Choosing moments to bound the energy of a C₈H₈ hydrocarbon with one square in the Pariser–Parr–Pople model

The molecule is C₈H₈, with the SMILES C=CC1=C(C=C)C=C1. Its eight carbons, numbered in that order, have one π orbital each, and the eight bonds are 1–2–3–4–5–6, 7–8, 3–8 and 4–7. The Hamiltonian is H = −Σ tᵢⱼhᵢⱼ + U Σ nᵢ↑nᵢ↓ + Σ Vᵢⱼ(nᵢ − 1)(nⱼ − 1), where hᵢⱼ = Σσ (c†ᵢσ cⱼσ + h.c.) hops along a bond. The hopping tᵢⱼ is 2.6 eV on 1–2 and 5–6, 2.2 eV on 2–3 and 4–5, and 2.4 eV on the other bonds, with U = 8 eV. The geometry is idealized as flat, with bonds of 1.4 Å, regular rings, radial bonds from the rings and 120° angles in the chains; 1–2–3–4 and 3–4–5–6 are trans. The last sum has each pair of atoms once. At r Å apart, Vᵢⱼ is the screened form U/(2√(1 + 0.6117r²)) rounded to 0.01 eV, which at the shortest distances gives 2.70 eV at 1.40 Å, 2.17 eV at 1.98 Å and 1.87 eV at 2.42 Å.

E₀ is the lowest energy of this finite lattice model with eight π electrons. Which of 10 families of constraints raise a lower bound on it most cheaply?

Bounds are rounded outwards (lower ones down, upper ones up). Unless stated otherwise, gaps and percentages come from the printed numbers.

The Hückel levels are ±5.444, ±3.185, ±2.541 and 0 (twice) eV, so eight free electrons leave an open shell, with two in the two orbitals at 0 eV, at a total of −22.34 eV. With the interaction, the best determinant found, which breaks spin symmetry with |n↑ − n↓| up to 0.64, gives E₀ ≤ −13.1483 eV, and a Lanczos vector of spin 0 over 4900 determinants gives E₀ ≤ −14.4847 eV. Their difference, 1.3364 eV, serves as the correlation energy.

A ground state makes the matrix ⟨A†B⟩ positive semidefinite for A, B in any list of operators, and has ⟨A†(Σnᵢ − 8)⟩ = 0, so the least ⟨H⟩ under these conditions is a lower bound. The first list has 1, cᵢσ, nᵢ, nᵢ↑nᵢ↓, cᵢ↑cᵢ↓, the spins Sᵢ and their adjoints. Averaging over spin rotations, particle–hole conjugation and the symmetry (1↔6, 2↔5, 3↔4, 7↔8) leaves 78 unknown moments, and the bound is −22.3407 eV, which up to rounding is no better than dropping the interaction. No state has the optimal moments found. They make atom 2 empty, single and double with probabilities p₀ = 0.000, p₁ = 1.000 and p₂ = 0.000, for which Cauchy–Schwarz limits √(⟨h₁₂⟩² + ⟨h₂₃⟩²) to √(8p₁)(√p₀ + √p₂) = 0.00, yet they have √(1.681² + 0.995²) = 1.95.

At atom 3 the equations of motion are
  [c₃↑, H] = −2.2c₂↑ − 2.4c₄↑ − 2.4c₈↑ + 8n₃↓c₃↑ + φc₃↑,
  [n₃↓c₃↑, H] = 8n₃↓c₃↑ + φn₃↓c₃↑ − 2.2(n₃↓c₂↑ − S⁻₃c₂↓ + c†₂↓c₃↑c₃↓) − 2.4(n₃↓c₄↑ − S⁻₃c₄↓ + c†₄↓c₃↑c₃↓) − 2.4(n₃↓c₈↑ − S⁻₃c₈↓ + c†₈↓c₃↑c₃↓),
where φ = 2.7(n₂ − 1) + 2.7(n₄ − 1) + 2.7(n₈ − 1) + 2.17(n₇ − 1) + … is the potential of the other atoms.
They suggest some of these 10 candidates, each taken together with adjoints, spin-rotated images and i ↔ j:
- Hubbard operators: nᵢ↓cᵢ↑ on the 8 atoms
- bond hops: c†ᵢσ cⱼσ′ on the 8 bonds
- bond pairs: cᵢσ cⱼσ′ on the 8 bonds
- spin-dressed electrons: Sᶻᵢcⱼ↑ + S⁻ᵢcⱼ↓ on the 8 bonds
- charge-dressed electrons: nᵢcⱼ↑ on the 8 bonds
- spin-dressed Hubbard operators: Sᶻᵢ(nⱼ↓ − ½)cⱼ↑ + S⁻ᵢ(nⱼ↑ − ½)cⱼ↓ on the 8 bonds
- distant charge dressings: nᵢcₖ↑ on the 8 pairs i, k two bonds apart
- three-site density matrices: ρ ⪰ 0 on the 10 connected triples
- four-site density matrices: ρ ⪰ 0 on the 12 connected sets of four
- stationarity conditions: ⟨[H, A†B]⟩ = 0, true of any eigenstate, for A and B of the form cᵢ↑ or nᵢ↓cᵢ↑

Each round tries every candidate left. The table gives the share of the remaining gap that it closes, and in brackets the moments that it adds. Of those that close at least 2% and a third of the round's largest share, the best per added moment is kept. A row ends when its family is kept. We stop after six rounds. Figures for sets whose bounds aren't printed use unrounded values.

candidate | round 1 | round 2 | round 3 | round 4 | round 5 | round 6
Hubbard operators | 76% (22)
bond hops | 71% (81) | 28% (81) | 57% (76)
bond pairs | 45% (32) | 0% (32) | 8% (27) | 15% (18) | 8% (18) | 6% (18)
spin-dressed electrons | 0% (55) | 41% (74)
charge-dressed electrons | 56% (55) | 34% (74) | 45% (110) | 24% (105) | 16% (85) | 12% (104)
spin-dressed Hubbard operators | 0% (65) | 10% (74) | 6% (105) | 9% (105) | 13% (85) | 13% (113)
distant charge dressings | 0% (55) | 27% (79) | 35% (125) | 18% (125) | 19% (105)
three-site density matrices | 68% (183) | 49% (170) | 54% (145) | 37% (125)
four-site density matrices | 95% (2409) | 86% (2392) | 82% (2338) | 70% (2284) | 52% (2159) | 52% (2104)
stationarity conditions | 0% (28) | 0% (28) | 0% (28) | 0% (28) | 0% (28) | <0.1% (27)

round | added | moments | largest block | seconds for the kept set | E₀ ≥ | gap/correlation energy
1 | Hubbard operators | 100 | 8 | 0.04 | −16.4082 | 144%
2 | spin-dressed electrons | 174 | 16 | 0.07 | −15.6114 | 84%
3 | bond hops | 250 | 16 | 0.1 | −14.9731 | 37%
4 | three-site density matrices | 375 | 16 | 0.3 | −14.7941 | 23%
5 | distant charge dressings | 480 | 24 | 0.4 | −14.7365 | 19%
6 | four-site density matrices | 2584 | 24 | 23 | −14.6047 | 9.0%

The spin-dressed electrons work together with the Hubbard operators: they raise the bound by under 0.001 eV in round 1, but by 0.7968 eV in round 2. Once the Hubbard operators are in, the gain from four-site density matrices falls from 7.443 eV to 1.657 eV. Leaving one family out of the final set multiplies its gap by 1.18 (Hubbard operators), 1.43 (spin-dressed electrons), 1.38 (bond hops), 1.00 (three-site density matrices), 1.23 (distant charge dressings) and 2.1 (four-site density matrices).

Here are some uncertified moments of the optima found, beside the symmetry-averaged trial state's. Spin correlations are left out where the energy needn't fix them yet.

moment | round 1 | round 2 | round 6 | trial state
⟨n₁↑n₁↓⟩ | 0.106 | 0.123 | 0.128 | 0.131
⟨n₂↑n₂↓⟩ | 0.159 | 0.161 | 0.159 | 0.158
⟨n₃↑n₃↓⟩ | 0.128 | 0.144 | 0.139 | 0.137
⟨n₇↑n₇↓⟩ | 0.107 | 0.122 | 0.115 | 0.116
⟨h₁₂⟩ | 1.528 | 1.527 | 1.566 | 1.603
⟨h₂₃⟩ | 0.979 | 0.946 | 0.849 | 0.790
⟨h₃₄⟩ | 0.780 | 0.810 | 0.778 | 0.790
⟨h₃₈⟩ | 0.916 | 0.882 | 0.901 | 0.879
⟨h₇₈⟩ | 1.103 | 1.075 | 0.990 | 1.008
⟨S₁·S₂⟩ | – | −0.411 | −0.432 | −0.448
⟨S₂·S₃⟩ | – | −0.195 | −0.158 | −0.133
⟨S₃·S₄⟩ | – | −0.292 | −0.250 | −0.261
⟨S₃·S₈⟩ | – | −0.326 | −0.295 | −0.298

The mean occupations per one-electron orbital, each rounded on its own, are:

level | round 1 | round 2 | round 6 | trial state
−5.444 | 1.979 | 1.956 | 1.940 | 1.939
−3.185 | 1.934 | 1.922 | 1.904 | 1.898
−2.541 | 1.898 | 1.900 | 1.877 | 1.865
0.000 | 1.000 | 1.000 | 1.000 | 1.000
2.541 | 0.102 | 0.100 | 0.123 | 0.135
3.185 | 0.066 | 0.078 | 0.096 | 0.102
5.444 | 0.021 | 0.043 | 0.060 | 0.061

With the multipliers checked in interval arithmetic, the families kept give −14.6047 ≤ E₀ ≤ −14.4847 eV.